Weighted clusters for the mixed-spin (1, 1/2) XXZ model on the two-sublattice simple cubic lattice, Δ = −0.5

Spins 1 (A sites) and 1/2 (B sites) sit on the infinite simple cubic lattice. Its 3D cell has two sites (A, B), and B(0,1,0) is B shifted by (0,1,0) cells. Each cell's six bonds are equivalent, with J = 1: A–B, A–B(0,1,0), A–B(0,0,−1), A–B(−1,1,0), A–B(−1,0,−1), A–B(−1,1,−1).
H = Σ J (SˣᵢSˣⱼ + SʸᵢSʸⱼ + Δ SᶻᵢSᶻⱼ) counts each bond once, with Δ = −0.5 and ħ = 1. Bound the ground-state energy per site, e.

Bounds are rounded outwards (lower ones down, upper ones up), and the levels in the term-by-term sum down; a tiny safety margin can shift even round values. Gaps and percentages come from the printed numbers.

Let t be the mean of ⟨SˣSˣ + SʸSʸ⟩ over the bonds and z that of ⟨SᶻSᶻ⟩ over the bonds. Then e = 3t − 1.5 z. One bond splits by its total Sᶻ, with levels 0.125 ± √0.515625, −0.25. Term by term, e ≥ −3 × 0.5931 = −1.7793.

Any state bounds e from above. These repeat a unit along the given cell vectors, perhaps with commuting or disjoint gates on top, so that interval arithmetic can evaluate them on the infinite lattice.
optimized unit | repeated by | e ≤
two unentangled spins | (1,0,0) (0,1,0) (0,0,1) | −1.5 + 10⁻⁶
two spins with 6 commuting gates exp(−iθSᶻSᶻ), one a bond, in local axes | (1,0,0) (0,1,0) (0,0,1) | −1.5117
one 12-site cluster | (1,1,1) (1,−1,−1) (1,−2,1) | −1.5073
one 12-site cluster joined by four 3-site gates | (1,0,2) (1,−1,−1) (0,2,0) | −1.5103

For Anderson's cluster bound, spread one cell's total couplings, 6 for t and −3 for z, over the matching terms in a cluster, to make an operator W. Averaged over its symmetry copies, ⟨W⟩ = 2e in the ground state, so e ≥ λ/2 for its lowest eigenvalue λ. The weights can be tuned, and other terms added with weights that cancel over equivalent places, since neither changes that average. These are six of 36 clusters tried with tuned weights, each the best trade-off of bound and simplicity in its size range, except V, picked as a weaker contrast:
I, A with one of its six neighbours and one further site: A, B(−1,1,−1), A(−1,1,−1)
II, B with four of its six neighbours: B, A(0,−1,0), A(0,0,1), A(1,−1,0), A(1,0,1)
III, B with five of its six neighbours: B, A, A(0,−1,0), A(0,0,1), A(1,−1,0), A(1,0,1)
IV, B with its six neighbours: B, A, A(0,−1,0), A(0,0,1), A(1,−1,0), A(1,0,1), A(1,−1,1)
V, A with its six neighbours: A, B, B(0,1,0), B(0,0,−1), B(−1,1,0), B(−1,0,−1), B(−1,1,−1)
VI, a bond with five of its ten neighbours and four further sites: A, B, A(1,−1,1), A(0,−1,0), A(0,0,1), A(1,−1,0), A(1,0,1), B(1,0,0), B(−1,0,0), B(0,1,1), B(0,−1,−1)

The table has certified lower bounds on e, with the number of free weights in brackets. The gap is from a row's best bound to the best trial state's energy, relative to that energy's magnitude, 1.5117.
cluster | sites | bonds | equal weights | tuned weights | added one- and two-site terms | added three-site terms | gap | seconds
I | 3 | 2 | −1.6592 | none free | none free | not run | 9.8% | <0.1
II | 5 | 4 | −1.5860 | none free | none free | none free | 4.9% | 0.1
III | 6 | 5 | −1.5699 | −1.5699 (2) | −1.5699 (6) | −1.5699 (17) | 3.8% | 0.5
IV | 7 | 6 | −1.5589 | none free | none free | none free | 3.1% | 0.2
V | 7 | 6 | −1.6116 | none free | none free | none free | 6.6% | 0.2
VI | 11 | 14 | −1.5633 | −1.5495 (4) | −1.5493 (11) | not run | 2.5% | 5
On VI, tuned weights close 27% of the gap from −1.5633 and added one- and two-site terms 0.39%. The 6 sites of III beat the 7 of V by 0.0417.

Number the sites of IV from 1 to 7. Equal weights put 1 for t on 1–2, 1–3, 1–4, 1–5, 1–6, 1–7; −0.5 for z on 1–2, 1–3, 1–4, 1–5, 1–6, 1–7. For total Sᶻ = 1/2, 3/2, 5/2, 7/2, 9/2, W's lowest levels are −3.1178, −3.0594, −2.9394, −2.7500, −2.4761, and no other sector goes below the least of them. Interval Cholesky factorization proves W ≥ −3.1178, so e ≥ −1.5589.

The best lower bound is the table's entry for VI with added one- and two-site terms, whose certificate isn't printed. So −1.5493 ≤ e ≤ −1.5117, which is 0.0117 to 0.0493 below the unentangled state's −1.5. Quantum Monte Carlo on 1024 sites at temperature 1/20 gives an uncertified −1.5169 ± 0.0005, 86% of the way from the lower bound to the upper.
uncertified mean | optimum of cluster VI | best trial state | difference × coefficient in e
t | −0.5345 | −0.5118 | 0.0681
z | −0.0361 | −0.0157 | −0.0306
The last column adds up to 0.0375, which differs from cluster VI's gap of 0.0376 owing to rounding.

Reusing cluster IV, without added terms, at other values of Δ gives these bounds, beside its uncertified means:
Δ | e ≥ | t | z
−1.1 | −1.6501 | 0.00 | 0.50
−0.9 | −1.5116 | −0.54 | −0.04
−0.7 | −1.5351 | −0.54 | −0.04
−0.3 | −1.5832 | −0.54 | −0.04
−0.1 | −1.6078 | −0.54 | −0.04
0.3 | −1.6582 | −0.54 | −0.04
Used as a trial state at another Δ, the original ground state has energy e + (3z)(Δ + 0.5), which can't be below that row's bound. Since e ≤ −1.5117, Δ = 0.3 gives z ≥ (−1.6582 + 1.5117)/2.4 ≥ −0.062 and Δ = −0.9 gives z ≤ (−1.5116 + 1.5117)/(−1.2) ≤ 0.000.